Free energy of the Ising model with couplings of both signs on the bilayer honeycomb lattice with two types of bond

The infinite bilayer honeycomb lattice has sites A, B, C and D in each cell (x,y). With a bare letter meaning cell 0, the bonds of type 1 are the translates of A–C, A–C(−1,0), A–C(0,−1), B–D, B–D(−1,0) and B–D(0,−1); those of type 2 are the translates of A–B and C–D. Each site has a spin + or −, and δᵢⱼ is 1 for equal spins and 0 otherwise. The Boltzmann weight has a factor (2/5)^δᵢⱼ for each bond of type 1 and 5^δᵢⱼ for each bond of type 2. Up to a shift of the energy's zero, that is H = −ΣJσᵢσⱼ with βJ₁ = −0.458 and βJ₂ = 0.805. Z sums these weights on a box of N sites with free boundaries. Bound p = lim (ln Z)/N, which is −βf per site.

Bounds are rounded outwards (lower ones down, upper ones up). Gaps and percentages come from the printed numbers.

Give the states +, − independent probabilities (62/63, 1/63) on A and B; (1/63, 62/63) on C and D. By Gibbs–Bogoliubov, p is at least any state's entropy plus its mean log weight, here 0.0815 + 0.0469 ln(2/5) + 0.4844 ln 5, so p ≥ 0.8181.

Order the sites by y, then x, then letter, and write the weight as a product of one factor W per site, which depends on that site and on a few earlier ones, its shield. Summing over the last site turns its W into a number R(shield), and so on backwards, so each site multiplies Z by between min R and max R. Moving a positive factor from some sites in one W to their translates in another leaves p unchanged, and can make R more even. Each site is numbered 0, and its shield 1, 2, … is the first k of its list, but always includes those before the semicolon, with which it interacts.
A: C(−1,0), C(0,−1); D(−1,0), D(0,−1), C(1,−1), D(1,−1), C(2,−1), D(2,−1), C(3,−1), C(−2,0)
B: A, D(−1,0), D(0,−1); D(1,−1), C(1,−1), D(2,−1), C(−1,0), C(2,−1), D(3,−1), D(−2,0)
C: A; B, C(1,−1), D(1,−1), C(−1,0), C(2,−1), D(−1,0), D(2,−1), C(3,−1), C(−2,0)
D: C, B; D(1,−1), C(1,−1), D(−1,0), D(2,−1), C(−1,0), C(2,−1), D(3,−1), D(−2,0)
Shield states are listed up to reversing all spins.

With nothing moved, only the sites that interact with site 0 matter.
A: W = (2/5)^(δ₀₁ + δ₀₂), so R(++) = 4/25 + 1 = 29/25, R(+−) = 2×2/5 = 4/5.
B: W = (2/5)^(δ₀₂ + δ₀₃) · 5^δ₀₁, so R(+++) = 4/5 + 1 = 9/5, R(++−) = R(+−+) = 2 + 2/5 = 12/5, R(+−−) = 5 + 4/25 = 129/25.
C: W = (2/5)^δ₀₁, and R = 2/5 + 1 = 7/5 always.
D: W = (2/5)^δ₀₂ · 5^δ₀₁, so R(++) = 2 + 1 = 3, R(+−) = 5 + 2/5 = 27/5.
Hence 4/5 × 9/5 × 7/5 × 3 ≤ e^(4p) ≤ 29/25 × 129/25 × 7/5 × 27/5, and 0.449 ≤ p ≤ 0.954.

At k = 2, move factors from 1,2 of D to 0,2 of C.
A: W = (2/5)^(δ₀₁ + δ₀₂), so R(++) = 4/25 + 1 = 29/25, R(+−) = 2×2/5 = 4/5.
B: W = (2/5)^(δ₀₂ + δ₀₃) · 5^δ₀₁, so R(+++) = 4/5 + 1 = 9/5, R(++−) = R(+−+) = 2 + 2/5 = 12/5, R(+−−) = 5 + 4/25 = 129/25.
C: W = (2/5)^δ₀₁ · (3/5)^δ₀₂, so R(++) = 6/25 + 1 = 31/25, R(+−) = 2/5 + 3/5 = 1.
D: W = (2/5)^δ₀₂ · 5^δ₀₁ · (5/3)^δ₁₂, so R(++) = 10/3 + 5/3 = 5, R(+−) = 5 + 2/5 = 27/5.
Hence 4/5 × 9/5 × 1 × 5 ≤ e^(4p) ≤ 29/25 × 129/25 × 31/25 × 27/5, and 0.493 ≤ p ≤ 0.923.

At k = 3, move factors from 1,2 of A to 0,3 of C; 1,2 of B to 0,3 of A; 1,2 of C to 1,0 of B and 1,2 of D to 0,2 of C.
A: W = (2/5)^(δ₀₁ + δ₀₂) · (4/5)^δ₁₂ · (5/7)^δ₀₃, so R(+++) = 16/175 + 4/5 = 156/175, R(++−) = 16/125 + 4/7 = 612/875, R(+−+) = R(+−−) = 2/7 + 2/5 = 24/35.
B: W = (2/5)^(δ₀₂ + δ₀₃) · 5^δ₀₁ · (7/5)^δ₁₂ · (6/5)^δ₀₁, so R(+++) = 168/125 + 7/5 = 343/125, R(++−) = 84/25 + 14/25 = 98/25, R(+−+) = 12/5 + 2/5 = 14/5, R(+−−) = 6 + 4/25 = 154/25.
C: W = (2/5)^δ₀₁ · (5/4)^δ₀₃ · (5/6)^δ₁₂ · (4/7)^δ₀₂, so R(+++) = R(+−+) = 5/21 + 5/6 = 15/14, R(++−) = 4/21 + 25/24 = 69/56, R(+−−) = 2/5 + 5/7 = 39/35.
D: W = (2/5)^δ₀₂ · 5^δ₀₁ · (7/4)^δ₁₂, so R(+++) = R(++−) = 7/2 + 7/4 = 21/4, R(+−+) = R(+−−) = 5 + 2/5 = 27/5.
Hence 24/35 × 343/125 × 15/14 × 21/4 ≤ e^(4p) ≤ 156/175 × 154/25 × 69/56 × 27/5, and 0.589 ≤ p ≤ 0.900.

At k = 4, move factors from 1,2 of A to 0,3 of C; 1,3 of A to 1,0 of D; 1,2 of B to 0,3 of A; 1,3 of B to 0,4 of A; 2,3 of B to 0,3 of D; 1,2 of C to 1,0 of B and 1,2 of D to 0,2 of C.
A: W = (2/5)^(δ₀₁ + δ₀₂) · (7/10)^δ₁₂ · (3/4)^δ₁₃ · (4/7)^(δ₀₃ + δ₀₄), so R(++++) = 0.0274 + 0.5250 = 0.5524, R(+++−) = 0.3480, R(++−+) = 0.4640, R(++−−) = 0.1120 + 0.2286 = 0.3406, R(+−++) = 0.3980, R(+−+−) = 0.3429, R(+−−+) = 0.4571, R(+−−−) = 0.5306.
B: W = (2/5)^(δ₀₂ + δ₀₃) · 5^δ₀₁ · (7/4)^(δ₁₂ + δ₁₃) · (4/5)^δ₂₃ · (7/6)^δ₀₁, so R(++++) = R(+++−) = 343/150 + 49/20 = 1421/300, R(+−−+) = R(+−−−) = 14/3 + 16/125 = 1798/375, and otherwise R = 287/60.
C: W = (2/5)^δ₀₁ · (10/7)^δ₀₃ · (6/7)^δ₁₂ · (5/9)^δ₀₂, so R(++++) = R(+++−) = 40/147 + 6/7 = 166/147, R(++−+) = R(++−−) = 4/21 + 60/49 = 208/147, R(+−++) = R(+−+−) = 4/7 + 5/9 = 71/63, R(+−−+) = R(+−−−) = 2/5 + 50/63 = 376/315.
D: W = (2/5)^δ₀₂ · 5^δ₀₁ · (4/3)^δ₀₁ · (5/4)^δ₀₃ · (9/5)^δ₁₂, so R(++++) = R(+++−) = 6 + 9/5 = 39/5, R(++−+) = R(++−−) = 24/5 + 9/4 = 141/20, R(+−++) = R(+−+−) = 25/3 + 2/5 = 131/15, R(+−−+) = R(+−−−) = 20/3 + 1/2 = 43/6.
Hence, rounding outwards, 0.3405 × 1421/300 × 71/63 × 141/20 ≤ e^(4p) ≤ 0.5525 × 1798/375 × 208/147 × 131/15, and 0.637 ≤ p ≤ 0.873.

Next, arbitrary moved factors are optimized for each side separately, the lower one by a local search. The upper bound is then the Markov entropy decomposition, which replaces the entropy per site by that of a site given its shield. Gaps are relative to Δ = p − 0.4083, the gain over uniformly random states, which is 0.416 at the midpoint of the best bounds.
k | shield states | p ≥ | p ≤ | gap/Δ | time
1 | 9 | 0.821 | 0.954 | 32% | 0.1 s
2 | 10 | 0.821 | 0.918 | 23% | 0.1 s
3 | 16 | 0.822 | 0.875 | 13% | 0.2 s
4 | 32 | 0.823 | 0.846 | 5.5% | 0.2 s
6 | 128 | 0.823 | 0.834 | 2.6% | 0.4 s
8 | 512 | 0.8230 | 0.8271 | 0.99% | 2 s
10 | 2,048 | 0.8230 | 0.8255 | 0.60% | 24 s

The table's best lower bound uses factors that break the symmetry as the product state does. The symmetric ones found give only 0.767. The Bethe approximation, 0.8222, lies 0.19% of Δ below the best lower bound. At k = 8, the upper bound is 0.954 with nothing moved, no better with one-site factors, 0.8284 with pairs, no better with triples and 0.8271 with four-site factors, as with all factors.

The local distribution that attains the k = 10 upper bound has, uncertified, ⟨δᵢⱼ⟩ = 0.062 on type 1 and ⟨δᵢⱼ⟩ = 0.960 on type 2, against 0.031 and 0.969 in the product state. With the weight 5^(δᵢⱼ) changed to w^(δᵢⱼ), w = 25/6 gives p ≤ 0.7385 and w = 6 gives p ≤ 0.9134. As p is convex in ln w, with slope (1/2)⟨δᵢⱼ⟩ on type 2, chords to p ≥ 0.8230 prove 0.926 ≤ ⟨δᵢⱼ⟩ ≤ 0.992, averaged over bonds of type 2.